Is Seidl's plan optimal for three particles with a Lorentzian repulsion?

On a continuous line, the unit cells from x = 0 to 9 have constant densities ρ = A 0.9, B 0.65, C 0.45, D 0.35, E 0.25, F 0.15, G 0.1, H 0.1, J 0.05. Pairs at distance d repel with w = 42.25/(d² + 42.25). V is the least mean repulsion of any plan, a joint distribution of the 3 positions with density ρ.

Bounds on V are rounded outwards (lower ones down, upper ones up), and percentages come from the printed numbers. Numbers after “at least” are rounded down, and those after “within” up, as is the constant κ.

With ∫xρ = 7.55 and ∫x²ρ = 32.1000, the mean d² of a pair is at most (32.1000 − 57.0025/3) ≈ 13.099, which would need a fixed centre of mass. As w is falling and convex in d², V ≥ 2.290.

The running totals of ρ are 0.9, 1.55, 2, 2.35, 2.6, 2.75, 2.85, 2.95, 3. Seidl's plan puts particles where they reach t, t + 1 and t + 2, for t uniform in (0, 1), moving linearly through
t | positions | repulsion, at the unrounded positions
0 | 0, 1.15, 3 | 2.719
0.35 | 0.39, 1.69, 4 | 2.614
0.55 | 0.61, 2, 4.8 | 2.506
0.6 | 0.67, 2.11, 5 | 2.480
0.75 | 0.83, 2.44, 6 | 2.325
0.85 | 0.94, 2.67, 7 | 2.162
0.9 | 1, 2.78, 7.5 | 2.085
0.95 | 1.08, 2.89, 8 | 2.014
1 | 1.15, 3, 9 | 1.872
Integrating over t gives V ≤ 2.460517. The plan would be optimal if w were convex in d, but w is concave below d ≈ 3.75. The tangent at d = 6.5 stays under w down to 0, and using it on that stretch makes w convex and gives V ≥ 2.316835. The two differ because neighbours come within 1.16.

A plan on cell centres becomes a continuous one, with the same distances, when all particles slide together across their cells. This one gives V ≤ 2.448:
probability | cells | d | repulsion, rounded
0.2 | ABE | 1, 4, 3 | 0.977 + 0.725 + 0.824 = 2.526
0.15 | ABF | 1, 5, 4 | 0.977 + 0.628 + 0.725 = 2.330
0.1 | ABG | 1, 6, 5 | 0.977 + 0.540 + 0.628 = 2.145
0.35 | ACD | 2, 3, 1 | 0.914 + 0.824 + 0.977 = 2.715
0.05 | ACE | 2, 4, 2 | 0.914 + 0.725 + 0.914 = 2.553
0.05 | ACH | 2, 7, 5 | 0.914 + 0.463 + 0.628 = 2.005
0.05 | BBH | 0, 6, 6 | 1.000 + 0.540 + 0.540 = 2.080
0.05 | BBJ | 0, 7, 7 | 1.000 + 0.463 + 0.463 = 1.926

For a lower bound, take any plan and round each coordinate up or down at random, independently and without bias, to a mesh of spacing h. That adds a variance of h²/6 on average, so if w″ ≤ κ the repulsion rises by at most κh²/6 for each pair, or κh²/2 in all. Here w″ peaks at d² = 42.25, and κ = 0.0119 suffices. Whatever the plan, each cell's weight goes equally to its ends, giving node occupations m. So for any potential u on the nodes, the rounded plan costs at least the mesh bound, Σmu + min(repulsion − Σu), minimized over all their configurations. For h = 1, with an optimal u rounded:
x = 0, 1, 2, 3, 4, 5, 6, 7, 8, 9: m = 0.45, 0.775, 0.55, 0.4, 0.3, 0.2, 0.125, 0.1, 0.075, 0.025; u = 0.789, 0.951, 1.025, 0.999, 0.877, 0.687, 0.493, 0.308, 0.142, 0
Rounded down, Σmu is 2.559 and the minimum is −0.1390, with particles at 1, 2 and 7.

Finer meshes, with upper bounds from sliding plans across cells of side h (the best of which stands for V in gap/V), give
h | nodes | mesh bound | κh²/2, rounded up | V ≥ | V ≤ | gap/V | time
1 | 10 | 2.420 | 0.006 | 2.414 | 2.448 | 1.4% | 0.01 s
1/2 | 19 | 2.4310 | 0.0015 | 2.4295 | 2.4376 | 0.33% | 0.01 s
1/4 | 37 | 2.43355 | 0.00038 | 2.43317 | 2.43524 | 0.085% | 0.03 s
1/8 | 73 | 2.43422 | 0.00010 | 2.43412 | 2.43465 | 0.022% | 0.08 s
1/16 | 145 | 2.434388 | 0.000024 | 2.434364 | 2.434493 | 0.0053% | 0.4 s
1/32 | 289 | 2.434430 | 0.000006 | 2.434424 | 2.434457 | 0.0014% | 3 s

In the finest mesh plan, particles can coincide, and the centre of mass has variance 0.25, against 0.64 in Seidl's. A particle's mean distance to its nearest neighbour, by its cell, is (uncertified)
cell | A | B | C | D | E | F | G | H | J
Seidl's plan | 1.39 | 1.35 | 1.63 | 2.08 | 2.61 | 3.22 | 3.94 | 4.72 | 5.56
mesh plan | 1.57 | 0.67 | 1.06 | 0.89 | 2.60 | 4.07 | 5.26 | 5.81 | 6.59

The best of these bounds are 2.434424 ≤ V ≤ 2.434457, so Seidl's plan is too high by at least 1.0%. Changing the range in w = s/(d² + s), and taking the better of the mesh h = 1/16 and the bounds from Seidl's plan:
s | V ≥ | V ≤ | Seidl's plan | which is
4 | 1.197898 | 1.198261 | 1.198292 | too high by at least 0.0025%
16 | 1.99246 | 1.99269 | 2.00587 | too high by at least 0.66%
110.25 | 2.7246 | 2.7247 | 2.7456 | too high by at least 0.76%
380.25 | 2.9061 | 2.9062 | 2.9168 | too high by at least 0.36%